Gap of a valence-bond solid of spins 5/2, 2 and 3

An infinite chain repeats the sites A, B, C, D, of spins 5/2, 2, 5/2, 3. H = Σhᵢ has P(7/2) + P(9/2) on AB, 2P(7/2) + P(9/2) on BC, P(7/2) + 3P(9/2) + P(11/2) on CD and P(7/2) + P(9/2) + P(11/2) on DA, where P(J) projects two neighbours on total spin J. Bound the bulk gap Δ.

All bounds are rounded outwards (lower ones down, upper ones up). The percentage width comes from the printed bounds, as does the percentage after “at least”, which is rounded down.

The ground state Ω has n = 2, 2, 3, 3 spin-½ singlets on AB, BC, CD, DA, which caps J at 5/2, 5/2, 5/2, 5/2, and is unique by the AKLT argument. With x = Sᵢ·Sᵢ₊₁:
AB: J = 1/2, 3/2, 5/2, 7/2, 9/2 has x = −7, −11/2, −3, 1/2, 5, so h = −(x + 7)(2x + 11)(x + 3)(6x − 35)/10080
BC: J = 1/2, 3/2, 5/2, 7/2, 9/2 has x = −7, −11/2, −3, 1/2, 5, so h = −(x + 7)(2x + 11)(x + 3)(118x − 635)/90720
CD: J = 1/2, 3/2, 5/2, 7/2, 9/2, 11/2 has x = −10, −17/2, −6, −5/2, 2, 15/2, so h = (x + 10)(2x + 17)(x + 6)(64x² − 1838x + 10845)/4989600
DA: J = 1/2, 3/2, 5/2, 7/2, 9/2, 11/2 has x = −10, −17/2, −6, −5/2, 2, 15/2, so h = (x + 10)(2x + 17)(x + 6)(8x² − 86x + 215)/151200

Upper bounds. The single mode ΣuᵢSᵢᶻΩ is orthogonal to Ω. Sᵢᶻ raises a bond's total spin J by at most 1, so the bond costs K|uᵢ − uᵢ₊₁|², with K the product of the top J's probability, the mean squared matrix element and the first penalty. Correlations are ⟨SᵢᶻSⱼᶻ⟩ = (Sᵢ+1)(Sⱼ+1)/3 times −n/(n+2) for each bond between.
bond | J: probability | squared element | K | −n/(n+2)
AB | 1/2: 3/10, 3/2: 21/50, 5/2: 7/25 | 5/2 → 7/2: 6/7 | 6/25 | −1/2
BC | 1/2: 3/10, 3/2: 21/50, 5/2: 7/25 | 5/2 → 7/2: 6/7 | 12/25 | −1/2
CD | 1/2: 1/3, 3/2: 32/75, 5/2: 6/25 | 5/2 → 7/2: 10/7 | 12/35 | −3/5
DA | 1/2: 1/3, 3/2: 32/75, 5/2: 6/25 | 5/2 → 7/2: 10/7 | 12/35 | −3/5
For uᵢ = (−1)ⁱ a cell has energy 984/175 and squared norm 672/13, so Δ ≤ 533/4900. Multiplying uᵢ by 2, 1, 1, 2 on A, B, C, D changes these to 2214/175 and 136259/1092, so Δ ≤ 0.102. Optimizing a plane wave that alters Ω's matrix-product tensors on 1, 2 sites (35, 183 parameters, 0.1 s) gives Δ ≤ 0.0994, 0.0722 at a phase per cell of 0. On 1 site, waves with Sᶻ = 0, 1, 2 give 0.0994, 0.0994, 0.313.

On three sites the penalized spins of the two bonds overlap by 6j symbols. The lowest sectors of h₁ + h₂ with several states in which both bonds can be penalized:
sites | total spin | bond spins | overlaps | least nonzero level
ABC | 3 | 7/2,9/2 × 7/2,9/2 | [[38/63,4√11/63], [4√11/63,5/126]] | 9604E⁴ − 48020E³ + 78155E² − 50225E + 10494 = 0, E = 0.4102
ABC | 4 | 7/2,9/2 × 7/2,9/2 | [[2/3,4√5/21], [4√5/21,5/42]] | 28812E⁴ − 144060E³ + 217609E² − 112651E + 10890 = 0, E = 0.1240
ABC | 5 | 7/2,9/2 × 7/2,9/2 | [[23/63,2√455/63], [2√455/63,5/18]] | 196E³ − 980E² + 1427E − 593 = 0, E = 0.7214
BCD | 5/2 | 7/2,9/2 × 7/2,9/2 | [[38/63,4√11/63], [4√11/63,5/126]] | 0.4231
BCD | 7/2 | 7/2,9/2 × 7/2,9/2,11/2 | [[4√11/21,47√22/462,√(8/693)], [2√22/21,10√11/231,√77/462]] | 0.1151
BCD | 9/2 | 7/2,9/2 × 7/2,9/2,11/2 | [[2√5/21,8√385/231,√5005/231], [4√13/21,5√1001/462,2√77/231]] | 0.7462
CDA | 2 | 7/2,9/2 × 7/2,9/2 | [[38/63,4√11/63], [4√11/63,5/126]] | 9604E⁴ − 57624E³ + 110005E² − 77714E + 15741 = 0, E = 0.3353
CDA | 3 | 7/2,9/2,11/2 × 7/2,9/2,11/2 | [[37/63,2√5/9,√6/21], [2√5/9,239/1386,√30/231], [√6/21,√30/231,1/462]] | 0.07580
CDA | 4 | 7/2,9/2,11/2 × 7/2,9/2,11/2 | [[1/21,46√11/231,√6006/231], [46√11/231,191/462,√546/231], [√6006/231,√546/231,1/66]] | 0.4998
DAB | 5/2 | 7/2,9/2 × 7/2,9/2 | [[38/63,4√11/63], [4√11/63,5/126]] | (98E² − 133E + 33)(98E² − 259E + 159) = 0, E = (19 − √97)/28
DAB | 7/2 | 7/2,9/2,11/2 × 7/2,9/2 | [[4√11/21,2√22/21], [47√22/462,10√11/231], [√(8/693),√77/462]] | (E − 1)(57624E⁴ − 230496E³ + 296254E² − 131516E + 9075) = 0, E = 0.08382
DAB | 9/2 | 7/2,9/2,11/2 × 7/2,9/2 | [[2√5/21,4√13/21], [8√385/231,5√1001/462], [√5005/231,2√77/231]] | (E − 1)(E − 2)(588E² − 1176E + 473) = 0, E = (42 − √345)/42
Over all sectors, listed or not, the nonzero levels are at least 0.1239 on ABC; 0.1151 on BCD; 0.0757 on CDA; 0.0838 on DAB. As H² ≥ Σ(hᵢ + hᵢ₊₁)² − Σhᵢ², and h² is at most its largest weight times h, H² ≥ γH holds with γ, set by CD, equal to 0.1151 + 0.0757 − 3, which is not positive.

Lower bounds. Let εₘ be the least nonzero level of m consecutive terms with open ends. Terms more than 1 apart commute, so their products are ≥ 0, and ‖h‖ ≤ 3. Squaring the block and adding its translates, as Knabe did, then gives Δ ≥ (mεₘ − 3)/(m − 1), which no length below makes positive. More flexibly, a semidefinite program makes Σᵢⱼhᵢhⱼ/(m − |i − j|) − γΣhᵢ/m + Y⊗1 − 1⊗Y ≥ 0 on the block, where Y acts on the excited states of m − 1 terms, within each total spin. Over all translates Y cancels and only distant products are missing, so H² ≥ γH and Δ ≥ γ.
m | largest matrix | εₘ ≥ | its total spin and sites | unknowns in Y | γ | seconds
2 | 6 | 0.0757 | 3, CDA | 10 | fails (≈ −1.0) | 0.4
3 | 23 | 0.0704 | 1, CDAB | 216 | fails (≈ −0.094) | 0.5
4 | 125 | 0.0753 | 3, BCDAB | 4978 | 0.0465 | 33

What mattered at m = 4. Each version of that inequality is limited by a worst block state (uncertified), whose products at distance 0, 1, … add up to about the best γ, in units of its energy. With Y = 0 it has 11, 25, 35, 29% of its energy on successive terms, whereas Y forces equal shares, on average over where the block starts.
version | % of its energy in the leading parts of h | products by distance | γ
Y = 0 | CD(7/2): 26, BC(7/2): 26, AB(7/2): 21, DA(7/2): 9, the rest: 18 | 1.315, −1.732, 0.203, 0.004 | none
no products beyond distance 1 | CD(7/2): 24, AB(7/2): 19, BC(7/2): 18, DA(7/2): 17, the rest: 22 | 1.284, −1.616 | none
full | DA(7/2): 29, CD(7/2): 28, AB(7/2): 21, BC(7/2): 11, the rest: 11 | 1.1571, −1.3012, 0.1838, 0.0068 | 0.0465

So 0.0465 ≤ Δ ≤ 0.0722, a width of 36% of the upper bound. The bound from the best explicit u above is too high by at least 41%.